Lower bounds from smaller clusters, for p π⁺ μ⁺ K⁻ π⁻

Five point charges move in continuous three-dimensional space, with H = Σ pᵢ²/2mᵢ + Σᵢ<ⱼ qᵢqⱼ/rᵢⱼ and ħ = 1. Particles 1 to 5 are p, K⁻, π⁺, π⁻, μ⁺, with charges +1, −1, +1, −1, +1 and masses 8.88, 4.672, 1.321, 1.321, 1 in muon masses, so that energies are in muonic hartree. Only Coulomb forces act, and nothing decays. E is the bottom of the spectrum, at zero total momentum. Labels such as 12 name groups of particles. Bound E by splitting H.

Bounds are rounded outwards (lower ones down, upper ones up), with each ν in the sums over pairs rounded down. Gaps, and percentages of them, come from the printed numbers.

If H is split into pieces, E is at least the sum of their ground energies. An attraction −g/r with kinetic energy νk²/2, where the momentum k is conjugate to the separation, has the ground energy −g²/(2ν). An isolated pair has ν = 1/mᵢ + 1/mⱼ:
attracting pairs | g | ν | energy alone
12 | 1 | 1/8.88 + 1/4.672 | −1.531
14 | 1 | 1/8.88 + 1/1.321 | −0.5750
23 | 1 | 1/4.672 + 1/1.321 | −0.5149
25 | 1 | 1/4.672 + 1 | −0.4118
34 | 1 | 1/1.321 + 1/1.321 | −0.3303
45 | 1 | 1/1.321 + 1 | −0.2846

Drop the repulsions (13, 15, 24, 35) and divide each particle's kinetic energy equally among its attractions. Rounded down, the pairs get ν₁₂ = 0.1276; ν₁₄ = 0.3086; ν₂₃ = 0.4498; ν₂₅ = 0.5713; ν₃₄ = 0.6308; ν₄₅ = 0.7523, so E ≥ −½[1/0.1276 + 1/0.3086 + 1/0.4498 + 1/0.5713 + 1/0.6308 + 1/0.7523] ≥ −8.9828. Better, particle 1 gives all to 12; 2 gives all to 12; 3 gives 0.66 to 23 and 0.34 to 34; 4 gives 0.66 to 14, 0.33 to 34 and 0.01 to 45; 5 gives 0.5 to 25 and 0.5 to 45. Then ν₁₂ = 0.3266; ν₁₄ = ν₂₃ = 0.4996; ν₂₅ = 0.5; ν₃₄ = 0.5071; ν₄₅ = 0.5075, and E ≥ −½[1/0.3266 + 2 × 1/0.4996 + 1/0.5 + 1/0.5071 + 1/0.5075] ≥ −6.5038.

At zero total momentum p₁ can be eliminated, and any combination Σcₙpₙ with cⱼ − cᵢ = 1 (and c₁ = 0) is conjugate to the separation of i and j. A semidefinite program picks
k₁₂ = p₂ + 0.499p₃ + 0.313p₄ + 0.485p₅, ν₁₂ = 0.306
k₁₄ = 0.088p₂ + 0.267p₃ + p₄ + 0.275p₅, ν₁₄ = 0.578
k₂₃ = −0.114p₂ + 0.886p₃ + 0.144p₄ + 0.039p₅, ν₂₃ = 0.643
k₂₅ = −0.086p₂ + 0.026p₃ + 0.111p₄ + 0.914p₅, ν₂₅ = 0.75
k₃₄ = −0.031p₂ − 0.569p₃ + 0.431p₄ + 0.053p₅, ν₃₄ = 0.754
k₄₅ = 0.023p₂ − 0.039p₃ − 0.341p₄ + 0.659p₅, ν₄₅ = 0.843
To three decimals, Σνk² is 0.326p₂² + 0.868p₃² + 0.869p₄² + 1.111p₅² + 0.224p₂·p₃ + 0.224p₂·p₄ + 0.224p₂·p₅ + 0.225p₃·p₄ + 0.224p₃·p₅ + 0.226p₄·p₅, and twice the kinetic energy is 0.327p₂² + 0.87p₃² + 0.87p₄² + 1.113p₅² + 0.225p₂·p₃ + 0.225p₂·p₄ + 0.225p₂·p₅ + 0.225p₃·p₄ + 0.225p₃·p₅ + 0.225p₄·p₅. Unrounded, the latter minus the former is positive semidefinite. So E ≥ −½[1/0.306 + 1/0.578 + 1/0.643 + 1/0.75 + 1/0.754 + 1/0.843] ≥ −5.1996.

A triple can also keep part of a repulsion. Each takes a positive part of the kinetic form, which fixes its three ν (rounded here, with their shares of the isolated values; the rest of each is spent in triples that lack that pair). Its energy is at least inf (hφ)/φ for its Hamiltonian h and any φ > 0 (Barta). Here log φ is a polynomial of 255 terms in compactified distances, and Bernstein expansions verify the infimum. With optimized shares:
124: potential −0.38/r₁₂ − 0.69/r₁₄ + 0.7/r₂₄, with ν₁₂ = 0.1202 (37%), ν₁₄ = 0.3963 (46%), ν₂₄ = 0.0866 (8.9%). Its pair 12 alone would have −0.6007, and the triple is above −0.60684.
123: potential −0.33/r₁₂ − 0.76/r₂₃ + 0.76/r₁₃, with ν₁₂ = 0.1073 (33%), ν₂₃ = 0.5689 (59%), ν₁₃ = 0.1821 (21%). Its pair 12 alone would have −0.5075, and the triple is above −0.51549.
125: potential −0.29/r₁₂ − 0.8/r₂₅ + 0.79/r₁₅, with ν₁₂ = 0.09380 (29%), ν₂₅ = 0.71342 (59%), ν₁₅ = 0.28984 (26%). Its pair 25 alone would have −0.4485, and the triple is above −0.45616.
235: potential −0.09/r₂₃ − 0.11/r₂₅ + 0.14/r₃₅, with ν₂₃ = 0.07751 (8.0%), ν₂₅ = 0.11578 (9.5%), ν₃₅ = 0.20309 (12%). Its pair 23 alone would have −0.05225, and the triple is above −0.05235.
234: potential −0.15/r₂₃ − 0.16/r₃₄ + 0.19/r₂₄, with ν₂₃ = 0.1771 (18%), ν₃₄ = 0.2015 (13%), ν₂₄ = 0.0008 (0.082%). Its pair 23 alone would have −0.06352, and the triple is above −0.06430.
134: potential −0.17/r₁₄ − 0.22/r₃₄ + 0.24/r₁₃, with ν₁₄ = 0.1499 (17%), ν₃₄ = 0.2511 (17%), ν₁₃ = 0.0152 (1.7%). Its pair 34 alone would have −0.09638, and the triple is above −0.09749.
145: potential −0.14/r₁₄ − 0.2/r₄₅ + 0.21/r₁₅, with ν₁₄ = 0.1211 (14%), ν₄₅ = 0.2449 (14%), ν₁₅ = 0.0240 (2.2%). Its pair 45 alone would have −0.08167, and the triple is above −0.08252.
345: potential −0.62/r₃₄ − 0.7/r₄₅ + 0.86/r₃₅, with ν₃₄ = 0.6786 (45%), ν₄₅ = 0.8650 (49%), ν₃₅ = 0.0113 (0.64%). Its pair 45 alone would have −0.2832, and the triple is above −0.28388.
245: potential −0.09/r₂₅ − 0.1/r₄₅ + 0.11/r₂₄, with ν₂₅ = 0.1281 (11%), ν₄₅ = 0.1522 (8.7%), ν₂₄ = 0.0010 (0.10%). Its pair 45 alone would have −0.03285, and the triple is above −0.03431.
So E ≥ −0.60684 − 0.51549 − 0.45616 − 0.05235 − 0.06430 − 0.09749 − 0.08252 − 0.28388 − 0.03431 ≥ −2.1934.

From above, 300 correlated Gaussians give E ≤ −1.8616, in ball arithmetic. Relative to that energy:
pieces | E ≥ | gap | seconds
pairs, equal shares | −8.9828 | 383% | –
pairs, tuned shares | −6.5038 | 249% | –
pairs, mixed momenta | −5.1996 | 179% | 0.08
triples | −2.1934 | 18% | 220
Thus −2.1934 ≤ E ≤ −1.8616, from the row for triples. Triples close 90% of the gap that pairs leave.

The rest is uncertified. The triples' own trial energies add up to −2.1678, so up to about 7.7% of their gap comes from bounding them, and the rest from the splitting. With the repulsions dropped, the best triples would give about −5.05. In the Gaussian state the repulsion is 0.00832 (13), 0.00828 (15), 0.00832 (24) and 0.110 (35), or 4.0% of the pairs' gap of 3.3380. Each triple's mean in that state exceeds its bound. The last column is the loss, relative to |E|, of the best splitting without that triple and its copies.
triple | mean | excess, over all copies | loss without it
124 | −0.59123 | 0.01561 | 17%
123 | −0.48385 | 0.03164 | 21%
125 | −0.42161 | 0.03455 | 16%
235 | 0.02678 | 0.07913 | 0.65%
234 | −0.05906 | 0.00524 | 2.7%
134 | −0.08449 | 0.01300 | 3.4%
145 | −0.01221 | 0.07031 | 2.5%
345 | −0.22414 | 0.05974 | 9.5%
245 | −0.01189 | 0.02242 | 1.3%

The relaxations' optimal ⟨1/r⟩, beside the Gaussian state's:
pairs | coupling | pairs' optimum | triples' optimum | Gaussians
12 | −1 | 3.27 | 2.1 | 3.06
13 | +1 | dropped | 0.14 | 0.00832
14 | −1 | 1.73 | 0.74 | 0.00832
15 | +1 | dropped | 0.11 | 0.00828
23 | −1 | 1.56 | 0.57 | 0.00832
24 | +1 | dropped | 0.16 | 0.00832
25 | −1 | 1.33 | 0.48 | 0.00828
34 | −1 | 1.33 | 0.45 | 0.621
35 | +1 | dropped | under 0.02 | 0.110
45 | −1 | 1.19 | 0.41 | 0.152